Ten spin-polarized electrons on Haldane's sphere at 2l = 27 with gate-screened repulsion in graphene's n = 1 level

N = 10 spin-polarized electrons share the 28 orbitals of one Landau level on a sphere, a finite shell with l = 27/2. That is the value 2l = (5/2) N + 2 of the conjugate Read–Rezayi ν = 2/5 state. With n_m the number of pairs of angular momentum 2l − m (m odd), and Haldane's pseudopotentials V_m as coefficients,
H = 0.322 n₁ + 0.1353 n₃ + 0.0795 n₅ + 0.0558 n₇ + 0.0429 n₉ + 0.0351 n₁₁ + 0.0299 n₁₃ + 0.0264 n₁₅ + 0.0238 n₁₇ + 0.0221 n₁₉ + 0.0208 n₂₁ + 0.0199 n₂₃ + 0.0194 n₂₅ + 0.0192 n₂₇.
These are the rounded values for 1/r − 1/√(r² + 16) (in units of e²/εℓ) in graphene's n = 1 level (equal parts of n = 0 and n = 1), with r the chord in magnetic lengths ℓ and radius √13. There is no neutralizing background. Bound the ground-state energy E.

Bounds are rounded outwards (lower ones down, upper ones up), and the certificate's constant down. Gaps come from the printed numbers, and the shares of the excess are rounded to sum to 100%.

The 14 numbers n_m ≥ 0 sum to 45. Spread evenly over the pair states they give 4.199, the mean energy of all 1.3×10⁷ states. The occupations 1000000111110000000001111000 of the L_z orbitals give E ≤ 3.327. An unrestricted determinant (0.2 s) gives E ≤ 3.133. The best vector in 246,448 occupation states (21 s) gives E ≤ 2.838. Gaps to the best upper bound are given as shares of the 1.361 gained below that mean.

Minimizing ⟨H⟩ over mean n_m, under conditions that every state obeys, bounds E from below. The rank-k density multipole has the square G_k = 10 + 2 Σ R_k(m) n_m ≥ 0, where the 6j symbol in R_k(m) = 28(−1)^m{27/2 27/2 27−m; 27/2 27/2 k} makes it a polynomial in x = (27 − m)(28 − m)/391.5 − 1: R₁ = x, R₂ = (783 x² + 2 x − 261)/520.
With G₁ alone, the minimum 1.975 has n₇ = 45/13 and n₉ = 540/13, where R₁ ≈ 0.073, −0.126 and G₁ = 0. Dually, with rounded multipliers, every V_m ≥ 0.0510 + 0.0647 R₁, and Σ R_k n_m ≥ −5, so E ≥ 45·0.0510 − 5·0.0647 ≥ 1.971.
With G₁ and G₂ alone, the minimum 2.444 has n₅ ≈ 13.32, n₇ ≈ 21.24 and n₂₇ ≈ 10.44, where R₂ ≈ −0.372, −0.494, 1.000 and G₁ = G₂ = 0. Dually, again with rounded multipliers, every V_m ≥ 0.0681 + 0.0869 R₁ + 0.0379 R₂, so E ≥ 45·0.0681 − 5·0.1248 ≥ 2.440.
With G₁, …, G₃ alone, the minimum 2.685 has n₃ ≈ 3.32, n₅ ≈ 21.94, n₁₅ ≈ 8.57 and n₁₇ ≈ 11.16, where R₃ ≈ −0.424, −0.384, 0.363, 0.154 and G₁ = G₂ = G₃ = 0.
With G₁, …, G₄ alone, the minimum 2.714 has n₃ ≈ 4.49, n₅ ≈ 19.72, n₁₃ ≈ 2.10, n₁₅ ≈ 16.30 and n₂₇ ≈ 2.38, where R₄ ≈ −0.359, 0.071, −0.223, −0.410, 1.000 and G₁ = G₂ = G₃ = G₄ = 0.
Each row gives the bound, and the multipole that its minimum violates most, both from unrounded n_m.
conditions | E ≥ | gap | worst multipole | time
G_k, k ≤ 1 | 1.975 | 63% | G₂ = −33 | <1 ms
G_k, k ≤ 2 | 2.444 | 29% | G₁₇ = −26 | <1 ms
G_k, k ≤ 3 | 2.685 | 11% | G₁₅ = −6.3 | <1 ms
G_k, k ≤ 4 | 2.714 | 9.1% | G₇ = −11 | 1 ms
G_k, k ≤ 5 | 2.714 | 9.1% | G₇ = −11 | 2 ms
G_k, k ≤ 6 | 2.714 | 9.1% | G₇ = −11 | 2 ms
G_k, k ≤ 8 | 2.717 | 8.9% | G₁₄ = −6.5 | 4 ms
G_k, k ≤ 10 | 2.717 | 8.9% | G₁₄ = −6.5 | 4 ms
G_k, k ≤ 12 | 2.717 | 8.9% | G₁₄ = −6.5 | 4 ms
G_k, k ≤ 16 | 2.721 | 8.6% | all ≥ 0 | 9 ms
Onsager's choice, subtracting the potential's own multipole expansion, gives 2.333 (gap 37%).

A rounded certificate for the full linear program subtracts
0.0668 G₁ + 0.046 G₂ + 0.0206 G₃ + 0.0048 G₄ + 0.0004 G₇ + 0.0006 G₁₃ + 0.0015 G₁₄ + 0.0017 G₁₅ + 0.0009 G₁₆
from H, leaving the constant −1.43300 and pair energies ≥ 0.09220. So E ≥ 45·0.09220 − 1.43300 ≥ 2.716. The best trial state's excess of 0.122 over that sits, by unrounded values, in G₃ (30%), G₄ (23%), G₂ (13%), G₁₅ (7%), G₁₄ (6%) and G₇ (5%), with the other 16% in smaller terms. The unrounded certificate, which isn't printed, proves the stronger 2.721.

For cubic O, O†O + OO† has no three-body part, so it constrains the n_m too. Its positivity for O = a†a†a† (T1: 36 blocks up to 5×5, 80 ms) leaves the bound as it is. Adding O = a†a†a (T2: 40 blocks up to 14×14, 0.2 s) gives 2.811 (gap 2.0%). In all, 2.811 ≤ E ≤ 2.838, with the lower bound from the run with T2, whose own certificate isn't printed.

The mean n_m for m ≤ 19 at each optimum, and the structure factor from all the unrounded n_m (uncertified):
m | x | spread evenly | linear program | + T1, T2 | best trial
1 | 0.79 | 6.31 | 0 | 0.00 | 0.03
3 | 0.53 | 5.83 | 4.97 | 8.96 | 9.75
5 | 0.29 | 5.36 | 18.06 | 8.46 | 6.96
7 | 0.07 | 4.88 | 1.41 | 4.86 | 4.58
9 | −0.13 | 4.40 | 0 | 3.20 | 3.98
11 | −0.31 | 3.93 | 0.34 | 3.19 | 3.97
13 | −0.46 | 3.45 | 4.61 | 3.76 | 3.86
15 | −0.60 | 2.98 | 9.52 | 3.72 | 3.43
17 | −0.72 | 2.50 | 2.08 | 3.36 | 2.81
19 | −0.82 | 2.02 | 1.16 | 2.43 | 2.17
G_k/10 for k = 1, …, 12, linear program: 0, 0, 0, 0, 2.56, 2.26, 0, 0.26, 1.23, 0.93, 1.80, 1.11.
+ T1, T2: 0.00, 0.03, 0.12, 0.48, 1.65, 1.51, 1.18, 1.02, 0.90, 0.79, 0.67, 0.56.
Best trial: 0.00, 0.03, 0.18, 0.58, 1.31, 1.58, 1.35, 1.10, 0.87, 0.69, 0.57, 0.50.

Adding ⟨H⟩ ≤ 2.838 and extremizing each quantity proves that every ground state has ⟨n₁⟩ ≤ 0.29, 8.06 ≤ ⟨n₃⟩ ≤ 10.26, 9.42 ≤ ⟨G₆⟩ ≤ 24.11 and G₁ ≤ 0.420. As L(L + 1) = 195.75 G₁, its angular momentum is L ≤ 8, out of a possible 90.